A ferromagnet with one antiferromagnetic bond on a graph of seven sites and ten bonds

For spins ½, Dᵢⱼ = 1/4 − Sᵢ·Sⱼ projects a pair on its singlet. Up to which K is the polarized state, of energy 0, a ground state?
  (a) H = 3D₁₂ + 3D₂₄ + D₂₅ + 3D₂₆ + 3D₃₅ + D₃₆ + 3D₃₇ + 4D₄₅ + 4D₆₇ − K·D₁₃
  (b) H = D₁₂ + D₁₃ + D₂₄ + D₂₅ + D₂₆ + D₃₅ + D₃₆ + D₃₇ + D₄₅ − K·D₆₇
  (c) H = D₁₂ + D₁₃ + D₂₄ + D₂₅ + D₂₆ + D₃₅ + D₃₇ + 4D₄₅ + 4D₆₇ − K·D₃₆
  (d) H = 2D₁₂ + 2D₁₃ + 4D₂₄ + 2D₂₅ + D₂₆ + 2D₃₆ + 4D₃₇ + 2D₄₅ + 2D₆₇ − K·D₃₅

Bounds are rounded outwards (lower ones down, upper ones up).

(a) By the octopus inequality of Caputo, Liggett and Richthammer, a star of positive couplings obeys Σᵢ JᵢDₖᵢ ≥ Σ JᵢJⱼDᵢⱼ/ΣJ, summed over the pairs of its ends, just as a star of conductances equals a mesh. Remove sites 4, 5, 7, 6 and 2 in turn:
  3D₂₄ + 4D₄₅ ≥ (12/7)D₂₅, making (19/7)D₂₅
  (19/7)D₂₅ + 3D₃₅ ≥ (57/40)D₂₃
  3D₃₇ + 4D₆₇ ≥ (12/7)D₃₆, making (19/7)D₃₆
  3D₂₆ + (19/7)D₃₆ ≥ (57/40)D₂₃, making (57/20)D₂₃
  3D₁₂ + (57/20)D₂₃ ≥ (19/13)D₁₃
So H ≥ (19/13 − K)D₁₃, whatever the number of flipped spins.

One flipped spin with amplitudes cᵢ has 2⟨ψ|Dᵢⱼ|ψ⟩ = (cᵢ − cⱼ)². Take the network's voltages, in reverse order: c₁ = 78, c₃ = 0,
  c₂ = (20c₁ + 19c₃)/39 = 40
  c₆ = (21c₂ + 19c₃)/40 = 21
  c₇ = (3c₃ + 4c₆)/7 = 12
  c₅ = (19c₂ + 21c₃)/40 = 19
  c₄ = (3c₂ + 4c₅)/7 = 28
Then 2⟨ψ|H|ψ⟩ = 3·38² + 3·12² + 21² + 3·19² + 3·19² + 21² + 3·12² + 4·9² + 4·9² − 78²K = 8892 − 6084K. The threshold is exactly K = 19/13 ≈ 1.4615.

Subtracting the mean of c leaves this unchanged, and makes the squared norm 9414 − 198²/7 = 26694/7. At K = 2, then, the ground-state energy is at least 19/13 − 2 = −7/13 ≥ −0.5385 and at most (8892 − 12168)/(2·(26694/7)) = −637/1483 ≤ −0.4295. Numerically (uncertified) it is −0.439.

(b) Remove sites 1, 4, 5, 2 and 3 in turn:
  D₁₂ + D₁₃ ≥ (1/2)D₂₃
  D₂₄ + D₄₅ ≥ (1/2)D₂₅, making (3/2)D₂₅
  (3/2)D₂₅ + D₃₅ ≥ (3/5)D₂₃, making (11/10)D₂₃
  (11/10)D₂₃ + D₂₆ ≥ (11/21)D₃₆, making (32/21)D₃₆
  (32/21)D₃₆ + D₃₇ ≥ (32/53)D₆₇
So H ≥ (32/53 − K)D₆₇.

The voltages are c₆ = 53, c₇ = 0,
  c₃ = (32c₆ + 21c₇)/53 = 32
  c₂ = (10c₆ + 11c₃)/21 = 42
  c₅ = (3c₂ + 2c₃)/5 = 38
  c₄ = (c₂ + c₅)/2 = 40
  c₁ = (c₂ + c₃)/2 = 37
Then 2⟨ψ|H|ψ⟩ = 5² + 5² + 2² + 4² + 11² + 6² + 21² + 32² + 2² − 53²K = 1696 − 2809K. The threshold is exactly K = 32/53 ≈ 0.6038.

The squared norm becomes 10010 − 242²/7 = 11506/7. At K = 1, then, the ground-state energy is at least 32/53 − 1 = −21/53 ≥ −0.3963 and at most (1696 − 2809)/(2·(11506/7)) ≤ −0.3385. Numerically it is −0.356.

(c) Remove sites 1, 4, 5, 2 and 7 in turn:
  D₁₂ + D₁₃ ≥ (1/2)D₂₃
  D₂₄ + 4D₄₅ ≥ (4/5)D₂₅, making (9/5)D₂₅
  (9/5)D₂₅ + D₃₅ ≥ (9/14)D₂₃, making (8/7)D₂₃
  (8/7)D₂₃ + D₂₆ ≥ (8/15)D₃₆
  D₃₇ + 4D₆₇ ≥ (4/5)D₃₆, making (4/3)D₃₆
So H ≥ (4/3 − K)D₃₆.

The voltages are c₃ = 30, c₆ = 0,
  c₇ = (c₃ + 4c₆)/5 = 6
  c₂ = (7c₆ + 8c₃)/15 = 16
  c₅ = (9c₂ + 5c₃)/14 = 21
  c₄ = (c₂ + 4c₅)/5 = 20
  c₁ = (c₂ + c₃)/2 = 23
Then 2⟨ψ|H|ψ⟩ = 7² + 7² + 4² + 5² + 16² + 9² + 24² + 4·1² + 4·6² − 30²K = 1200 − 900K. The threshold is exactly K = 4/3 ≈ 1.3333.

The squared norm becomes 2562 − 116²/7 = 4478/7. At K = 2, then, the ground-state energy is at least 4/3 − 2 = −2/3 ≥ −0.6667 and at most (1200 − 1800)/(2·(4478/7)) = −1050/2239 ≤ −0.4689. Numerically it is −0.522.

(d) Remove sites 1, 4, 7, 6 and 2 in turn:
  2D₁₂ + 2D₁₃ ≥ D₂₃
  4D₂₄ + 2D₄₅ ≥ (4/3)D₂₅, making (10/3)D₂₅
  4D₃₇ + 2D₆₇ ≥ (4/3)D₃₆, making (10/3)D₃₆
  D₂₆ + (10/3)D₃₆ ≥ (10/13)D₂₃, making (23/13)D₂₃
  (23/13)D₂₃ + (10/3)D₂₅ ≥ (230/199)D₃₅
So H ≥ (230/199 − K)D₃₅.

The voltages are c₃ = 199, c₅ = 0,
  c₂ = (130c₅ + 69c₃)/199 = 69
  c₆ = (3c₂ + 10c₃)/13 = 169
  c₇ = (2c₃ + c₆)/3 = 189
  c₄ = (2c₂ + c₅)/3 = 46
  c₁ = (c₂ + c₃)/2 = 134
Then 2⟨ψ|H|ψ⟩ = 2·65² + 2·65² + 4·23² + 2·69² + 100² + 2·30² + 4·10² + 2·46² + 2·20² − 199²K = 45770 − 39601K. The threshold is exactly K = 230/199 ≈ 1.1558.

The squared norm becomes 128716 − 806²/7 = 251376/7. At K = 2, then, the ground-state energy is at least 230/199 − 2 = −168/199 ≥ −0.8443 and at most (45770 − 79202)/(2·(251376/7)) ≤ −0.4654. Numerically it is −0.512.